Can HeH₁₀¹¹⁺ as a centred tetrahedron with a larger concentric octahedron hold together at any size?

Nucleus 1 (charge 2) is at the origin; nuclei 2–5 (charge 1) are 0.8a from the origin along (1,1,1), (1,−1,−1), (−1,1,−1) and (−1,−1,1); nuclei 6–11 (charge 1) are 1.2a from the origin along ±x, ±y and ±z. They are held fixed. An electron in ℝ³, at distances r₁, …, r₁₁ from them, has H = −½Δ − 2/r₁ − 1/r₂ − … − 1/r₁₁ in atomic units. Does its ground energy E(a), plus the nuclear repulsion, ever fall below He⁺'s −2? If the charges are multiplied by t, below which t* does some size fall under the scaled atom's −2t²?

Bounds are rounded outwards (lower ones down, upper ones up), with coefficients of −1/a² rounded up and sizes after "up to" rounded down. The gap comes from the printed bounds.

The point group Td makes the sites within {2–5} and {6–11} equivalent. The repulsion is u/a with u = 8/0.8 + 12/0.986 + 12/1.2 + 6/1.31 + 12/1.70 + 12/1.79 + 3/2.4, which with exact distances is between 51.8 and 51.9. So HeH₁₀¹¹⁺ can be bound only where B = a(−2 − E) exceeds u.

Large a. For any vector field F, ‖∇ψ + Fψ‖² ≥ 0 shows that E is above the least value of W = potential + ½div F − ½F². Take F radial, of size Z(1 − r²/(0.4a)²), within 0.4a of each nucleus Z, and zero elsewhere. There the other charges Z′, at distances xa, attract by at most Φ/a + Gr/a², with Φ = Σ Z′/x and G = Σ Z′/(x(x − 0.4)). So W ≥ −Z²/2 − Φ/a − Gr/a² + (Z²r²/2 − 2Zr)/(0.4a)². Minimizing over r leaves −Z²/2 − Φ/a − (2 + 0.16G/Z)²/(0.32a²). Outside, W is harmonic, and it jumps up on leaving a sphere, so it is no lower. With exact distances and Φ and G rounded up, E is above the least of these:
site 1: Φ = 4/0.8 + 6/1.2 ≈ 10 and G = 4/(0.8×0.4) + 6/(1.2×0.8) ≈ 18.75, giving −2 − 10/a − 38.3/a²;
site 2: Φ = 2/0.8 + 3/0.986 + 3/1.31 + 3/1.79 ≈ 9.53 and G = 2/(0.8×0.4) + 3/(0.986×0.586) + 3/(1.31×0.906) + 3/(1.79×1.39) ≈ 15.2, giving −0.5 − 9.53/a − 61.4/a²;
site 6: Φ = 2/0.986 + 2/1.2 + 4/1.70 + 2/1.79 + 1/2.4 ≈ 7.59 and G = 2/(0.986×0.586) + 2/(1.2×0.8) + 4/(1.70×1.30) + 2/(1.79×1.39) + 1/(2.4×2) ≈ 8.39, giving −0.5 − 7.59/a − 35/a².

Small a. E rises with a (Lieb–Simon) from the united atom's −72, so B ≤ u up to a = 51.8/70 ≥ 0.74. Birman–Schwinger floors carry that on. They keep one shell of Sturmians a site, and overstate the attraction by giving all later shells the next one's strength, 1/2:
E(0.74) ≥ −24.7 covers a ≤ 51.8/22.7, so up to 2.2.
From 2.2 on, the large-a formula gives B ≤ 34.2 ≤ 51.8. So no size of this HeH₁₀¹¹⁺ is bound. It takes one step with one shell (10 ms) and one step with 2 shells (10 ms).

Charges times t, at size a/t, have t² times the energy and t³ times the repulsion, so t* = sup B/u. (Below it the cluster beats one atom and bare nuclei, though it may still break up in other ways.) The floors below use 17 shells, or where starred Neumann bracketing with a sphere around each nucleus. Between rows E rises, and a²E lies above its chord, being a minimum of functions linear in a. That gives a ceiling on B throughout the stretch from the row before. The last column, from Gaussians, is uncertified.
a | E ≥ | B ≤ | B ≤, throughout | B ≈
0.3 | −27.33 | 7.6 | 8.2 | 7.6
0.6 | −17.05 | 9.1 | 9.1 | 9.0
0.9 | −12.64 | 9.6 | 9.6 | 9.6
1.2 | −10.19 | 9.9 | 9.9 | 9.8
1.5 | −8.625 | 10.0 | 10.0 | 9.9
1.8 | −7.551 | 10.0 | 10.0 | 10.0
2.4 | −6.183 | 10.1 | 10.2 | 10.0
3 | −5.360 | 10.1 | 10.2 | 10.0
3.6 | −4.818 | 10.2 | 10.2 | 10.0
4.8 | −4.161 | 10.4 | 10.5 | 10.0
6 | −3.794 | 10.8 | 10.8 | 10.0
7.2 | −3.576 | 11.4 | 11.4 | 10.0
9 | −3.400 | 12.6 | 12.6 | 10.0
12 | −3.096* | 13.2 | 13.4 | 10.0
Beyond 12, the large-a formula gives B ≤ 13.2. As a → ∞, He⁺'s 1s orbital takes B to its Φ, at least 9.9. The ceiling 13.4 comes from 9 ≤ a ≤ 12. So 9.9/51.9 ≤ t* ≤ 13.4/51.8, or t* is in [0.190, 0.259], a gap of 36% of the lower end.